Closed walks for free fermions on a graph of twelve sites and 14 bonds

Each site has one fermion mode, and the number of particles is free. Enclose the lowest eigenvalue E₀ of
  (a) H = (c₁†c₂ − c₂†c₃ + c₂†c₄ + c₃†c₅ + c₄†c₆ + c₄†c₇ − 2c₅†c₆ + c₅†c₈ − 2c₇†c₉ + c₇†c₁₀ + c₈†c₉ + c₈†c₁₁ − c₁₀†c₁₁ + c₁₁†c₁₂ + h.c.)
  (b) H = (−c₁†c₂ − c₂†c₃ − c₂†c₄ − c₃†c₅ − c₄†c₆ − c₄†c₇ − c₅†c₆ − c₅†c₈ − c₇†c₉ − c₇†c₁₀ − c₈†c₉ − c₈†c₁₁ − c₁₀†c₁₁ − c₁₁†c₁₂ + h.c.)

Bounds, including intermediate ones, are rounded outwards (lower ones down, upper ones up). Percentages come from the rounded numbers as printed.

(a) Let T be the one-particle matrix. Filling its negative levels gives E₀ = (tr T − S)/2, with S = tr |T|. S is bounded through the traces of powers of T, which are sums over closed walks. Here tr T = 0. Applied to each site's unit vector, T, T² and T³ give
  site 1 (and 12, in another order): (0, 1, 0, 0, 0, 0, 0, 0, 0, 0, 0, 0), (1, 0, −1, 1, 0, 0, 0, 0, 0, 0, 0, 0), (0, 3, 0, 0, −1, 1, 1, 0, 0, 0, 0, 0)
  site 2 (and 11): (1, 0, −1, 1, 0, 0, 0, 0, 0, 0, 0, 0), (0, 3, 0, 0, −1, 1, 1, 0, 0, 0, 0, 0), (3, 0, −4, 5, −2, 2, 0, −1, −2, 1, 0, 0)
  site 3 (and 10): (0, −1, 0, 0, 1, 0, 0, 0, 0, 0, 0, 0), (−1, 0, 2, −1, 0, −2, 0, 1, 0, 0, 0, 0), (0, −4, 0, −2, 7, −1, −1, 0, 1, 0, 1, 0)
  site 4 (and 8): (0, 1, 0, 0, 0, 1, 1, 0, 0, 0, 0, 0), (1, 0, −1, 3, −2, 0, 0, 0, −2, 1, 0, 0), (0, 5, −2, 0, −1, 7, 8, −4, 0, 0, −1, 0)
  site 5 (and 7): (0, 0, 1, 0, 0, −2, 0, 1, 0, 0, 0, 0), (0, −1, 0, −2, 6, 0, 0, 0, 1, 0, 1, 0), (−1, −2, 7, −1, 0, −14, −4, 8, 0, −1, 0, 1)
  site 6 (and 9): (0, 0, 0, 1, −2, 0, 0, 0, 0, 0, 0, 0), (0, 1, −2, 0, 0, 5, 1, −2, 0, 0, 0, 0), (1, 2, −1, 7, −14, 0, 0, 0, −4, 1, −2, 0)
Their squared norms add up to tr T² = 2 + 2·3 + 2·2 + 2·3 + 2·6 + 2·5 = 40, tr T⁴ = 2·3 + 2·12 + 2·11 + 2·20 + 2·43 + 2·35 = 248 and tr T⁶ = 2·12 + 2·64 + 2·73 + 2·160 + 2·333 + 2·272 = 1828. By Hölder's inequality, √((tr T²)³/tr T⁴) ≤ S ≤ √(n tr T²) for n sites. That is √(40³/248) ≤ S ≤ √(12·40), or 16.0643 ≤ S ≤ 21.9090.

By the rows' sums of absolute values, every level has a size x between 0 and 4. Sum over the levels a polynomial that is nonnegative there, and whose only odd power is x:
  (2x − 3)²(4 − x)(x + 7) = −4x⁴ + 139x² − 363x + 252, so S ≤ (−4·248 + 139·40 + 252·12)/363 = 7592/363 ≤ 20.9147
  (x² − 4x + 3)²(x² + 8x + 19) = x⁶ − 23x⁴ + 235x² − 384x + 171, so S ≤ (1828 − 23·248 + 235·40 + 171·12)/384 = 947/48 ≤ 19.7292
  x(2x − 5)²(4 − x)(36x² + 324x + 845) = −144x⁶ + 4504x⁴ − 56325x² + 84500x, so S ≥ (144·1828 − 4504·248 + 56325·40)/84500 ≥ 16.5590
Finally, E₀ = −S/2.

Hence −9.8646 ≤ E₀ ≤ −8.2795, a gap of 19% of the upper bound's depth below the spectrum's mean (at 0). Numerically (uncertified) E₀ ≈ −9.2139, so the upper bound has 59% of the slack.

(b) Here tr T = 0. Applied to each site's unit vector, T, T² and T³ give
  site 1 (and 12): (0, −1, 0, 0, 0, 0, 0, 0, 0, 0, 0, 0), (1, 0, 1, 1, 0, 0, 0, 0, 0, 0, 0, 0), (0, −3, 0, 0, −1, −1, −1, 0, 0, 0, 0, 0)
  site 2 (and 11): (−1, 0, −1, −1, 0, 0, 0, 0, 0, 0, 0, 0), (0, 3, 0, 0, 1, 1, 1, 0, 0, 0, 0, 0), (−3, 0, −4, −5, −1, −1, 0, −1, −1, −1, 0, 0)
  site 3 (and 10): (0, −1, 0, 0, −1, 0, 0, 0, 0, 0, 0, 0), (1, 0, 2, 1, 0, 1, 0, 1, 0, 0, 0, 0), (0, −4, 0, −1, −4, −1, −1, 0, −1, 0, −1, 0)
  site 4 (and 8): (0, −1, 0, 0, 0, −1, −1, 0, 0, 0, 0, 0), (1, 0, 1, 3, 1, 0, 0, 0, 1, 1, 0, 0), (0, −5, −1, 0, −1, −4, −5, −2, 0, 0, −1, 0)
  site 5 (and 7): (0, 0, −1, 0, 0, −1, 0, −1, 0, 0, 0, 0), (0, 1, 0, 1, 3, 0, 0, 0, 1, 0, 1, 0), (−1, −1, −4, −1, 0, −4, −2, −5, 0, −1, 0, −1)
  site 6 (and 9): (0, 0, 0, −1, −1, 0, 0, 0, 0, 0, 0, 0), (0, 1, 1, 0, 0, 2, 1, 1, 0, 0, 0, 0), (−1, −1, −1, −4, −4, 0, 0, 0, −2, −1, −1, 0)
So tr T² = 2 + 2·3 + 2·2 + 2·3 + 2·3 + 2·2 = 28, tr T⁴ = 2·3 + 2·12 + 2·8 + 2·14 + 2·13 + 2·8 = 116 and tr T⁶ = 2·12 + 2·55 + 2·37 + 2·73 + 2·66 + 2·41 = 568. By Hölder's inequality, √(28³/116) ≤ S ≤ √(12·28), or 13.7565 ≤ S ≤ 18.3304.

Now x ≤ 3:
  (2x − 3)²(3 − x)(x + 6) = −4x⁴ + 99x² − 243x + 162, so S ≤ (−4·116 + 99·28 + 162·12)/243 = 4252/243 ≤ 17.4980
  (2x² − 7x + 5)²(4x² + 28x + 59) = 16x⁶ − 272x⁴ + 2211x² − 3430x + 1475, so S ≤ (16·568 − 272·116 + 2211·28 + 1475·12)/3430 ≤ 16.6601
  x(x − 2)²(3 − x)(7x² + 49x + 100) = −7x⁶ + 131x⁴ − 1012x² + 1200x, so S ≥ (7·568 − 131·116 + 1012·28)/1200 = 4279/300 ≥ 14.2633
Finally, E₀ = −S/2.

Hence −8.3301 ≤ E₀ ≤ −7.1316, a gap of 17% of the upper bound's depth below the spectrum's mean (at 0). Numerically E₀ ≈ −7.9388, so the upper bound has 67% of the slack.